Conditions for an energy difference from 2-RDM bounds: the valence electrons of AlN at 3.25 Å

AlN, with its nuclei 3.25 Å apart along z. We keep 8 electrons in 8 localized RHF/cc-pVDZ orbitals, and freeze the other 12. Filled in the mean field: 1 = s(N), 2 = px(N), 3 = py(N), 4 = s(Al). Empty: 5 = pz(N), 6 = px(Al), 7 = py(Al), 8 = pz(Al).

H = Σ h_pq E_pq + ½ Σ (pq|rs)(E_pq E_rs − δ_qr E_ps), where E_pq = a_p†a_q + b_p†b_q, and a and b annihilate up and down electrons. Our bounds are for this finite model, defined by these rounded integrals, with h_pq = h_qp, (pq|rs) = (qp|rs) = (rs|pq) and all others zero. Repulsion integrals under 4 were replaced by their mean field. All energies are in millihartree.
h11 = −3887, h22 = −3175, h33 = −3175, h44 = −1809, h55 = −3503, h66 = −1679, h77 = −1679, h88 = −1681, h14 = −18, h15 = 43, h18 = 143, h26 = 485, h37 = 485, h45 = 63, h48 = −204, h58 = 15
(11|11) = 667, (11|22) = 590, (11|33) = 590, (11|44) = 158, (11|55) = 674, (11|66) = 194, (11|77) = 194, (11|88) = 185, (22|22) = 564, (22|33) = 510, (22|44) = 164, (22|55) = 577, (22|66) = 198, (22|77) = 190, (22|88) = 186, (33|33) = 564, (33|44) = 164, (33|55) = 577, (33|66) = 190, (33|77) = 198, (33|88) = 186, (44|44) = 366, (44|55) = 159, (44|66) = 309, (44|77) = 309, (44|88) = 321, (55|55) = 736, (55|66) = 194, (55|77) = 194, (55|88) = 188, (66|66) = 294, (66|77) = 263, (66|88) = 272, (77|77) = 294, (77|88) = 272, (88|88) = 317
(12|12) = 118, (13|13) = 118, (15|15) = 138, (16|16) = 11, (17|17) = 11, (18|18) = 5, (23|23) = 27, (24|24) = 4, (25|25) = 31, (26|26) = 45, (34|34) = 4, (35|35) = 31, (37|37) = 45, (46|46) = 64, (47|47) = 64, (48|48) = 67, (67|67) = 15, (68|68) = 17, (78|78) = 17
(11|15) = −5, (11|18) = −40, (11|26) = −129, (11|37) = −129, (11|45) = −15, (11|48) = 36, (11|58) = 8, (22|18) = −33, (22|26) = −119, (22|37) = −104, (22|45) = −12, (22|48) = 34, (22|58) = 6, (33|18) = −33, (33|26) = −104, (33|37) = −119, (33|45) = −12, (33|48) = 34, (33|58) = 6, (44|15) = −19, (44|18) = 7, (44|26) = 37, (44|37) = 37, (44|45) = 8, (44|48) = −5, (55|18) = −40, (55|26) = −126, (55|37) = −126, (55|45) = −16, (55|48) = 38, (55|58) = 9, (66|15) = −15, (66|26) = 23, (66|37) = 17, (66|45) = 5, (66|48) = 6, (77|15) = −15, (77|26) = 17, (77|37) = 23, (77|45) = 5, (77|48) = 6, (88|15) = −25, (88|18) = 7, (88|26) = 22, (88|37) = 22, (88|45) = 4, (88|48) = 11
(12|16) = −35, (12|28) = −7, (12|46) = 5, (12|68) = 7, (13|17) = −35, (13|38) = −7, (13|47) = 5, (13|78) = 7, (14|15) = −4, (15|26) = −5, (15|37) = −5, (15|48) = −8, (15|58) = −8, (18|26) = 12, (18|37) = 12, (23|27) = −8, (23|36) = −8, (23|67) = 4, (24|46) = 15, (25|56) = −9, (26|37) = 38, (26|45) = 5, (26|48) = −5, (28|46) = 4, (28|68) = 5, (34|47) = 15, (35|57) = −9, (37|45) = 5, (37|48) = −5, (38|47) = 4, (38|78) = 5, (46|68) = 4, (47|78) = 4

Let Δ be the energy of the lowest doublet with 7 electrons less that of the lowest singlet with 8, which is an ionization energy within these orbitals. The difference of two lower bounds only estimates Δ. A rigorous window takes each lower bound against the other state's upper bound, so its width is the sum of the two gaps. Which conditions narrow it? The variational 2-RDM (two-electron reduced density matrix) lower bound, or bootstrap, is a semidefinite program. Its unknowns are the one- and two-body moments (expectation values), and it minimizes ⟨H⟩ under conditions that the true state meets. The moments that it finds, the minimizer, need not be those of any state. They can be taken real, and averaged over spin rotations and the changes of orbitals' signs that leave H unchanged. For an open shell, averaging over rotations makes the program smaller but the bound weaker. We start with the sum rules ⟨N⟩ = 8, ⟨E_pq N⟩ = 8⟨E_pq⟩ and ⟨S²⟩ = 0 for the singlet, or ⟨N⟩ = 7, ⟨E_pq N⟩ = 7⟨E_pq⟩ and ⟨S²⟩ = ¾ for the doublet, and with ⟨O†O⟩ ≥ 0 for every O that removes two electrons (the P condition), adds two (Q) or moves one (G). At each step we try further conditions, going on to larger ones, up to a limit, if none gains much. We shortlist them by their results, and from that list keep for both states the cheapest that narrows the window at least two thirds as much as the best. Where a cost differs between the states we give the larger.

For orbital 1, say, α1 = a1†a1, β1 = b1†b1, α1′ = 1 − α1, n1 = E11, m1 = 2 − n1, q1 = n1 − 1, S1 is its spin, and z1 and s1 project on zero and single occupation. Numbers are computed in floating point unless they are called proved. Proved bounds are rounded outwards. Unproved energies and gains can be off by 1 in their last digit, as we round them so that they add up. Working uses the printed numbers, an expectation value given without working uses the unrounded moments, and a 0 may be a small number rounded.

The upper bounds come from trial states. Their main configurations are given as the number of electrons in each orbital, with their weights rounded down.
With 8 electrons, the lowest singlet eigenvector is at −13915.407, with 22021001 32.0%, 20221001 32.0%, 22022000 10.9%, 20222000 10.9%, 21021101 2.5%, 20121011 2.5%.
With 7 electrons, the lowest doublet eigenvector is at −13696.885, with 21121000 82.6%, 20121100 4.9%, 21021010 4.9%, 21111001 1.4%, 21101200 1.3%, 21101020 1.3%.
They put Δ at 218.522.

Step 1. P, Q and G leave gaps of 36.590 and 31.681. So the difference of the two lower bounds has an error of +4.909, and the window on Δ has width 68.271.

We look at the singlet. We show a few of the moments, rounded, in units of 10⁻³. We mostly pick ones that differ a lot from the trial state's, or that a test below depends on.
moment | meaning | trial state | minimizer
n8 | electrons in pz(Al) | 752 | 536
s2 | px(N) singly occupied | 43 | 241
s3 | py(N) singly occupied | 43 | 241
z4 | s(Al) empty | 40 | 123
m4n8 | holes in s(Al) times electrons in pz(Al) | 78 | 320
S4·S5 | spin correlation of s(Al) and pz(N) | −2 | −67
E72E63 | electrons from px(N) to py(Al) and from py(N) to px(Al) | 1 | 239
Against the trial state, the minimizer changes the terms of H that move no electrons by −4.88. Among the others, it saves most on moving two electrons from px(N) and py(N) to px(Al) and py(Al) (−15.67), then a pair from s(Al) to pz(Al) (−15.29), then a pair from s(Al) to px(Al) (−6.35).

To find the numbered tests, we scan thousands of simple inequalities at the minimizer, and pick a few that it breaks, favouring short ones with a large estimated gain.

(1) X = α5 + α8 − α4′ takes integer values, so X(X − 1) ≥ 0.
⟨½X(X − 1)⟩ = ⟨α4′ − α4′α5 − α4′α8 + α5α8⟩ = 147 − 132 − 65 + 4 = −46, which is impossible. The trial state gives 1.8.

(2) The spin of s(Al) can't pair fully with px(N), py(N) and pz(N) at once. They have spin j ≤ 3/2, and its product with a spin ½ is at least −(j + 1)/2. So S4·(S2 + S3 + S5) ≥ −(5/4) s4.
⟨(5/4) s4 + S2·S4 + S3·S4 + S4·S5⟩ = (5/4)(48) + (−36) + (−36) + (−67) = −79, which is impossible. The trial state gives 3.1.

We look at the doublet.
moment | meaning | trial state | minimizer
S2·S3 | spin correlation of px(N) and py(N) | −668 | 89
S2·S4 | spin correlation of px(N) and s(Al) | 0 | −143
S4·S5 | spin correlation of s(Al) and pz(N) | 2 | −183
E62 | an electron from px(N) to px(Al) | −222 | −146
E85 | an electron from pz(N) to pz(Al) | −105 | −259
Against the trial state, the minimizer changes the terms of H that move no electrons by +24.10. Among the others, it saves most on moving an electron from pz(N) to pz(Al) (−15.95).

(3) The spin of s(Al) can't pair fully with s(N), px(N), py(N) and pz(N) at once. They have spin j ≤ 2. So S4·(S1 + S2 + S3 + S5) ≥ −(3/2) s4.
⟨(3/2) s4 + S1·S4 + S2·S4 + S3·S4 + S4·S5⟩ = (3/2)(220) + 1 + (−143) + (−143) + (−183) = −138, which is impossible. The trial state gives 27.8. Mixing in 138/165.8 ≈ 83% of the trial state would repair it, so alone it can close at most that much of the gap.

Erdahl's T1 condition is ⟨O†O + OO†⟩ ≥ 0 for any sum O of products of three annihilators. The three-body terms cancel. T2 is like T1, but for products of a creator followed by two annihilators. T2′ extends T2 by letting each of its two squares add its own single annihilators, on any of the same orbitals, to O. Braces limit O to some orbitals. Three sets in braces give the orbitals for each of O's three factors. We can ask that a few orbitals have a positive reduced density matrix, with only the electron numbers and spins that the other orbitals can complete. Its higher moments are new unknowns, shared with any other condition on those orbitals.
A condition's cost is its number of Lagrange multipliers: one for an equation or inequality, and r(r + 1)/2 for each spin block with r rows, which makes 6304 for P, Q and G. Its gain is the rise in the bound when we add it and solve again.
To search for good orbitals for a type of condition, we estimate the gains of many choices for one state, solve with up to three of the most promising, and list the best for that state. Other candidates may just take the orbitals of a numbered test. In all we solve with 17 conditions, and list 11.
condition | cost | singlet's gain | doublet's gain | error | width
(1) alone | 1 | 1.610 | 1.285 | +4.584 | 65.376
(2) alone | 1 | 3.089 | 7.194 | +9.014 | 57.988
(3) alone | 1 | 1.332 | 4.209 | +7.786 | 62.730
(1) for every choice of orbitals | 56 | 1.610 | 1.334 | +4.633 | 65.327
T2′ on {4,8} | 81 | 0.876 | 0.000 | +4.033 | 67.395
T2′ on {1,5} | 81 | 0.025 | 0.180 | +5.064 | 68.066
T2′ on {4}†{5,8}{4,5,8} | 111 | 1.625 | 0.135 | +3.419 | 66.511
T1 on {5,8}{4,5,8}{5,7,8} | 115 | 2.766 | 1.315 | +3.458 | 64.190
T2 on {4,5,8}†{4,5}{5,8} | 276 | 2.362 | 2.116 | +4.663 | 63.793
T1 on {4,5,6,7,8} | 875 | 3.941 | 1.631 | +2.599 | 62.699
density matrix of {1,4,5,8} | 945 | 8.131 | 5.343 | +2.121 | 54.797
We keep (2) alone, and the gaps become 33.501 and 24.487. The window is narrower, but the two errors cancel less well than before.

Step 2. The singlet has the larger gap.
moment | meaning | trial state | minimizer
m4 | holes in s(Al) | 83 | 341
q2 | excess electrons in px(N) | −40 | 97
m4n8 | holes in s(Al) times electrons in pz(Al) | 78 | 292
S4·S5 | spin correlation of s(Al) and pz(N) | −2 | −85
E72E63 | electrons from px(N) to py(Al) and from py(N) to px(Al) | 1 | 220

The negative eigenvalues of the whole T1 matrix, over spin orbitals, add up to −2312 in those units, with most weight on products of the orbitals 458 (10%), 236 (8%), 237 (8%) and 456 (7%). Those of T2 add up to −9445, led by 4†23 (4%), 6†37 (2%), 7†26 (2%) and 2†47 (2%).

(4) This tests the amplitude for moving an electron from pz(N) to pz(Al) with the T1 operators u = a4a5b8, v = a4a5b5 and w = a4b5a8, writing (u,v) for ⟨u†v + vu†⟩.
(u,u) = ⟨α4α5β8 + α4′α5′β8′⟩ = ⟨α4′ − α4′α5 − α4′β8 + α5β8⟩ = 171 − 147 − 88 + 258 = 194
(v,v) = ⟨α4α5β5 + α4′α5′β5′⟩ = ⟨α4′ − α4′α5 − α4′β5 + α5β5⟩ = 171 − 147 − 91 + 291 = 224
(w,w) = ⟨α4β5α8 + α4′β5′α8′⟩ = ⟨α4′ − α4′β5 − α4′α8 + β5α8⟩ = 171 − 91 − 59 + 258 = 279
(u,v) = ⟨−b8†b5α4′ + b8†b5α5⟩ = −(−2) + (−244) = −242
(u,w) = ⟨−a5†b8†b5a8⟩ = −255
(v,w) = ⟨a8†a5α4′ − a8†a5β5⟩ = −5 − (−244) = 239
For O = 2u + v + w, (O,O) = 4(194) + 224 + 279 + 4(−242) + 4(−255) + 2(239) = −231, which is impossible. The trial state gives 146. So alone it can close at most 231/377 ≈ 61% of the gap.

(5) X = α2 + α3 + β4′ − 1 takes integer values, so X(X − 1) ≥ 0.
⟨½X(X − 1)⟩ = ⟨1 − α2 − α3 − β4′ + α2α3 + α2β4′ + α3β4′⟩ = 1000 − 549 − 549 − 171 + 138 + 48 + 48 = −35, which is impossible. The trial state gives 46. So alone it can close at most 35/81 ≈ 43% of the gap.

We solve with 27 conditions, and list 11. From a long list like this one we also drop some at random, but never the best of all for that state.
condition | cost | singlet's gain | doublet's gain | error | width
(4) alone | 1 | 0.810 | 0.010 | +8.214 | 57.168
(5) alone | 1 | 0.353 | 0.000 | +8.661 | 57.635
T1 on {4,5,8} | 37 | 1.058 | 0.407 | +8.363 | 56.523
density matrix of {4,5,8} | 105 | 4.014 | 2.023 | +7.023 | 51.951
density matrix of {2,3,4} | 105 | 0.362 | 0.001 | +8.653 | 57.625
T2′ on {5,8}†{4}{5,8} | 115 | 0.090 | 0.064 | +8.988 | 57.834
T1 on {1,4,5,8} | 220 | 1.358 | 0.612 | +8.268 | 56.018
T1 on {4,5}{2,4,5,8}{4,5,6,7,8} | 925 | 1.746 | 0.420 | +7.688 | 55.822
density matrix of {4,5,6,8} | 945 | 4.994 | 2.206 | +6.226 | 50.788
density matrices of {4,5,6,8} and {4,5,7,8} | 1890 | 7.092 | 2.309 | +4.231 | 48.587
T1 on {3,4,5,6,7,8} | 2695 | 2.703 | 0.784 | +7.095 | 54.501
We keep the density matrix of {4,5,6,8}, and the gaps become 28.507 and 22.281.

Step 3. The singlet has the larger gap.
moment | meaning | trial state | minimizer
s2 | px(N) singly occupied | 43 | 286
m4n6 | holes in s(Al) times electrons in px(Al) | 74 | 261
S5·S8 | spin correlation of pz(N) and pz(Al) | −541 | −289
S6·S7 | spin correlation of px(Al) and py(Al) | 0 | 32
E72E63 | electrons from px(N) to py(Al) and from py(N) to px(Al) | 1 | 254

(6) This tests the amplitude for moving two electrons from pz(N) and px(Al) to px(N) and pz(Al) with the T1 operators u = a4a5a6, v = a2a4a8 and w = a5a6a8.
(u,u) = ⟨α4α5α6 + α4′α5′α6′⟩ = ⟨α4′ − α4′α5 − α4′α6 + α5α6⟩ = 141 − 111 − 63 + 56 = 23
(v,v) = ⟨α2α4α8 + α2′α4′α8′⟩ = ⟨α4′ − α2α4′ + α2α8 − α4′α8⟩ = 141 − 102 + 128 − 41 = 126
(w,w) = ⟨α5α6α8 + α5′α6′α8′⟩ = ⟨1 − α5 − α6 − α8 + α5α6 + α5α8 + α6α8⟩ = 1000 − 610 − 95 − 251 + 56 + 19 + 10 = 129
(u,v) = ⟨−a2†a8†a6a5⟩ = −76
(u,w) = ⟨−a8†a4 + a8†a4α5 + a8†a4α6⟩ = −25 + (−20) + 2 = −43
(v,w) = ⟨a5†a6†a4a2⟩ = 12
For O = 4u + 2v + w, (O,O) = 16(23) + 4(126) + 129 + 16(−76) + 8(−43) + 4(12) = −511, which is impossible. The trial state gives 620. So alone it can close at most 511/1131 ≈ 45% of the gap.

(7) The spin of py(Al) can couple to px(Al) only while that holds one electron, and S6·S7 is −¾ in a singlet and ¼ in a triplet. So S6·S7 ≤ ¼ s6.
⟨¼ s6 − S6·S7⟩ = ¼(81) − 32 = −11.75, which is impossible. The trial state gives 10.8. So alone it can close at most 11.75/22.55 ≈ 52% of the gap.

We solve with 10 conditions, and list 7.
condition | cost | singlet's gain | doublet's gain | error | width
(7) alone | 1 | 0.157 | 0.000 | +6.069 | 50.631
(6) alone | 1 | 0.521 | 0.000 | +5.705 | 50.267
T1 on {3,4,5,7,8} | 875 | 1.142 | 0.014 | +5.098 | 49.632
density matrix of {2,3,6,7} | 945 | 2.931 | 1.811 | +5.106 | 46.046
density matrix of {2,3,5,7} | 945 | 1.527 | 1.866 | +6.565 | 47.395
T1 on {4,8}{3,4,6,7}{2,4,5,6,8} | 1716 | 2.850 | 0.019 | +3.395 | 47.919
T2′ on {2,3,4,6,7}†{2,6,7}{3,4,6} | 5380 | 2.002 | 0.610 | +4.834 | 48.176
We keep the density matrix of {2,3,6,7}, and the gaps become 25.576 and 20.470.

In one more step we find no promising test that differs much from the earlier ones. We solve with 10 conditions, but the one that we would keep narrows the window by only 10%. We stop without it.

For comparison, P, Q and G would leave 26.241 and 28.319 with all of T1 at a cost of 15792, or 13.287 and 3.757 with all of T2′ at a cost of 164856.

For the member of the multiplet with Sz = S, which S₊ annihilates, instead of the average over rotations, P, Q and G alone would cost 18200 and leave an energy gap of 8.103 for the doublet.

For the conditions that we kept, the Lagrange multipliers write H as a constant plus terms with nonnegative expectation values (a sum-of-squares certificate, too long to print). Rounding them and the trial states, checking in exact arithmetic and rounding the result outwards proves −13940.984 ≤ E(singlet) ≤ −13915.406 and −13717.356 ≤ E(doublet) ≤ −13696.885.
So 198.050 ≤ Δ ≤ 244.099.